Casimir inequalities for the spin-(1, ½, ½, ½) Heisenberg AB₃ chain

Each cell n ∈ ℤ has spins aₙ, bₙ, cₙ and dₙ of lengths 1, ½, ½ and ½ (ħ = 1), and

H = Σₙ [aₙ·bₙ + aₙ·cₙ + aₙ·dₙ + bₙ·aₙ₊₁ + cₙ·aₙ₊₁ + dₙ·aₙ₊₁].

Bound the ground-state energy per cell, e, in exact rationals by adding angular momenta.

Bounds and percentage ranges are rounded outwards (lower ends down, upper ends up). The gap and percentages come from the printed bounds.

Averaged over n, let x = ⟨aₙ·bₙ + aₙ·cₙ + aₙ·dₙ + bₙ·aₙ₊₁ + cₙ·aₙ₊₁ + dₙ·aₙ₊₁⟩/6, so that e = 6x. A block here is two groups of spins, with one coupling inside each and one between them. The pairs in a group of total length A add up to [A(A + 1) − Σs(s + 1)]/2, and groups of lengths A ≥ B have a scalar product in [−B(A + 1), AB]. A block's lowest level, averaged over its images under the lattice's symmetries, is a linear inequality on the means, and a linear program combines these.

Single bonds give x ≥ −1, so e ≥ −6.

Blocks of three spins:
- b₁·(a₁ + a₂) ≥ −½×(2 + 1), so x ≥ −3/4 (the last optimum had −1).
Then e = 6x ≥ −9/2 = −4.5. An optimal point is x = −3/4. Such blocks of four or five gain nothing in x alone.

Blocks of six spins:
- a₂·(b₁ + c₁ + d₁ + b₂ + c₂) ≥ −1×(5/2 + 1), so x ≥ −7/10 (was −3/4).
Then e = 6x ≥ −21/5 = −4.2. An optimal point is x = −7/10.

All two-group blocks of up to six among seven consecutive spins (ordered a₁, b₁, c₁, d₁, a₂, …), with 7 unknowns, stay at −21/5.

From above, take products of blocks in which two groups at full length are coupled to their least total spin. The projection theorem gives the moments, and a bond between blocks has their product. Periods of 1 and 2 cells were searched.
- Single spins, repeated every cell: point a₁ up and b₁, c₁, d₁ down. Then x = −1/2, so e ≤ −3.
- Pairs: nothing lower was found.
- Up to five spins: nothing lower was found.

Numerically, locally translation-invariant density matrices on 10 spins certify e ≥ −3.937 (0.8 s for the best cluster tried), and a matrix-product state of bond dimension 32 certifies e ≤ −3.861 (0.7 s). The gap between the rational bounds −21/5 and −3 is 1.20, about 31% of |e| ≈ 3.861. By the numerical bounds, the rational lower bound's own error is 21 to 29% of that gap.

The matrix-product state has x = −0.644 (uncertified).